Bottom of the lowest band, from local energies, in a hexagonal lattice with plane group p3m1

A particle in the infinite continuum has H = −∇² + V, where

V = 0.2 C₁ + 0.3 C₂ + 0.1 C₃
C₁ = cos x + cos y + cos(x − y)
C₂ = sin x − sin y − sin(x − y)
C₃ = cos(3x − 2y) + cos(3x − y) + cos(2x − 3y) + cos(2x + y) + cos(x − 3y) + cos(x + 2y)

The coordinates are the phases bᵢ·r of the cell's reciprocal basis, so ∇² = ∂x² + ∂x∂y + ∂y², with energies in units of ħ²b₁²/2m. Reciprocal vectors G = (h, j) have integer entries, and |G|² = h² + hj + j². Bound the least energy E₀, which is measured from V's mean.

Bounds are rounded outwards (lower ones down, upper ones up). Percentages come from the printed numbers.

Term by term V ≥ −(0.2×3 + 0.3×3 + 0.1×6) = −2.1, and subdividing the cell proves V ≥ v = −1.38. To improve on E₀ ≥ −1.38, write H = (∇ + ∇S)†·(∇ + ∇S) + ε, with S real and periodic. Here ε = V + ∇²S − |∇S|² is the local energy of exp(−S). The first term is nonnegative and annihilates exp(−S), so min ε ≤ E₀ ≤ max ε (Barta).

Build S from C₁, C₂ and C₃. Each symmetrized wave C below has −∇²C = tC, so its coefficient in ∇Cᵢ·∇Cⱼ is that in CᵢCⱼ times (tᵢ + tⱼ − t)/2.

wave | t | size at most
C₁ | 1 | 3
C₂ | 1 | 3
C₃ | 7 | 6
C₄ = cos(2x − y) + cos(x − 2y) + cos(x + y) | 3 | 3
C₅ = cos 2x + cos 2y + cos(2x − 2y) | 4 | 3
C₆ = sin 2x − sin 2y − sin(2x − 2y) | 4 | 3
C₇ = sin(3x − 2y) − sin(3x − y) + sin(2x − 3y) − sin(2x + y) − sin(x − 3y) + sin(x + 2y) | 7 | 6
C₈ = cos 3x + cos 3y + cos(3x − 3y) | 9 | 3
C₉ = sin 3x − sin 3y − sin(3x − 3y) | 9 | 3
C₁₀ = cos(4x − 2y) + cos(2x − 4y) + cos(2x + 2y) | 12 | 3
C₁₁ = cos(4x − 3y) + cos(4x − y) + cos(3x − 4y) + cos(3x + y) + cos(x − 4y) + cos(x + 3y) | 13 | 6
C₁₂ = sin(4x − 3y) − sin(4x − y) + sin(3x − 4y) − sin(3x + y) − sin(x − 4y) + sin(x + 3y) | 13 | 6
C₁₃ = cos 4x + cos 4y + cos(4x − 4y) | 16 | 3
C₁₄ = cos(5x − 4y) + cos(5x − y) + cos(4x − 5y) + cos(4x + y) + cos(x − 5y) + cos(x + 4y) | 21 | 6
C₁₅ = cos 5x + cos 5y + cos(5x − 5y) | 25 | 3
C₁₆ = cos(6x − 3y) + cos(3x − 6y) + cos(3x + 3y) | 27 | 3
C₁₇ = cos(6x − 4y) + cos(6x − 2y) + cos(4x − 6y) + cos(4x + 2y) + cos(2x − 6y) + cos(2x + 4y) | 28 | 6

C₁² = 3/2 + C₁ + C₄ + (1/2) C₅, so |∇C₁|² = 3/2 + (1/2) C₁ − (1/2) C₄ − (1/2) C₅
C₁C₂ = −C₂ + (1/2) C₆, so ∇C₁·∇C₂ = −(1/2) C₂ − (1/2) C₆
C₁C₃ = C₄ + C₅ + (1/2) C₃ + C₈ + C₁₀ + (1/2) C₁₁, so ∇C₁·∇C₃ = (5/2) C₄ + 2 C₅ + (1/4) C₃ − (1/2) C₈ − 2 C₁₀ − (5/4) C₁₁
C₂² = 3/2 − C₁ + C₄ − (1/2) C₅, so |∇C₂|² = 3/2 − (1/2) C₁ − (1/2) C₄ + (1/2) C₅
C₂C₃ = C₆ + (1/2) C₇ − C₉ − (1/2) C₁₂, so ∇C₂·∇C₃ = 2 C₆ + (1/4) C₇ + (1/2) C₉ + (5/4) C₁₂
C₃² = 3 + C₁ + C₄ + C₃ + C₁₀ + C₁₃ + C₁₄ + C₁₅ + C₁₆ + (1/2) C₁₇, so |∇C₃|² = 21 + (13/2) C₁ + (11/2) C₄ + (7/2) C₃ + C₁₀ − C₁₃ − (7/2) C₁₄ − (11/2) C₁₅ − (13/2) C₁₆ − (7/2) C₁₇

For S = s₁C₁ + s₂C₂ + s₃C₃, ε has mean −1.5 s₁² − 1.5 s₂² − 21 s₃², and its terms include C₁ times 0.2 − s₁ − 0.5 s₁² + 0.5 s₂² − 6.5 s₃², C₂ times 0.3 − s₂ + s₁s₂ and C₃ times 0.1 − 7 s₃ − 0.5 s₁s₃ − 3.5 s₃².

The coefficients 0.2, 0.3 and 1/70 would make ∇²S cancel V. Tuned for a term-by-term estimate, S = 0.19 C₁ + 0.16 C₂ + 0.014 C₃ gives
ε = −0.096666 + 0.003476 C₁ + 0.1704 C₂ − 0.000016 C₃ + 0.016472 C₄ − 0.00539 C₅ + 0.02144 C₆ − 0.00112 C₇ + 0.00266 C₈ − 0.00224 C₉ + 0.010444 C₁₀ + 0.00665 C₁₁ − 0.0056 C₁₂ + 0.000196 C₁₃ + 0.000686 C₁₄ + 0.001078 C₁₅ + 0.001274 C₁₆ + 0.000686 C₁₇.
The waves add up to at most 0.7938 in size, so E₀ ≥ −0.891.

Tuned for the true minimum, S = 0.2 C₁ + 0.23 C₂ + 0.01 C₃ gives
ε = −0.14145 + 0.0058 C₁ + 0.116 C₂ + 0.02865 C₃ + 0.0359 C₄ − 0.01445 C₅ + 0.0368 C₆ − 0.00115 C₇ + 0.002 C₈ − 0.0023 C₉ + 0.0079 C₁₀ + 0.005 C₁₁ − 0.00575 C₁₂ + 0.0001 C₁₃ + 0.00035 C₁₄ + 0.00055 C₁₅ + 0.00065 C₁₆ + 0.00035 C₁₇.
At (π, π/2), ε ≈ −0.320, and subdivision proves −0.322 ≤ ε ≤ 0.22 everywhere.

Since min ε is concave in S, it can be maximized numerically, and then proved by subdivision. The listed waves join S in order of their terms' sizes in the last ε above. The shortfall is measured from the upper end of −0.24468 ≤ E₀ ≤ −0.24467, which Ritz's method and a Schur complement give in 480 fully symmetric functions (the ground state is positive, so it has that symmetry).

waves in S | rounded coefficients of C₁, C₂, C₃ | E₀ ≥ | relative shortfall | time
C₁, C₂ and C₃ | 0.20, 0.24, 0.010 | −0.320 | 31% | 27 ms
+ C₄, C₆ | 0.22, 0.27, 0.013 | −0.297 | 21% | 25 ms
+ C₅, C₁₁, C₁₂ | 0.21, 0.30, 0.014 | −0.265 | 8.3% | 53 ms
+ C₇, C₈, C₉, C₁₀, C₁₄ | 0.20, 0.33, 0.013 | −0.2497 | 2.1% | 0.1 s
+ C₁₃, C₁₅, C₁₆, C₁₇ | 0.21, 0.33, 0.014 | −0.2488 | 1.7% | 0.4 s
+ 17 more from the previous row's ε | 0.21, 0.33, 0.015 | −0.2458 | 0.46% | 3.4 s

The dual of the first row minimizes the energy over densities subject only to the uncertainty relation ⟨−∇²⟩ ≥ (1/4) ⟨C₁⟩²/⟨3/2 + (1/2) C₁ − (1/2) C₄ − (1/2) C₅⟩ and those for other mixtures of C₁, C₂ and C₃. These means are uncertified:

mean of | relaxed density | ground state
C₁ | −0.72 | −0.69
C₂ | −1.3 | −1.1
C₃ | −0.12 | −0.13
−∇² | 0.23 | 0.25

Second-order perturbation theory gives −0.2²×(3/2)/1 − 0.3²×(3/2)/1 − 0.1²×3/7 ≈ −0.1993, which is provably too high, by about 19% of |E₀|.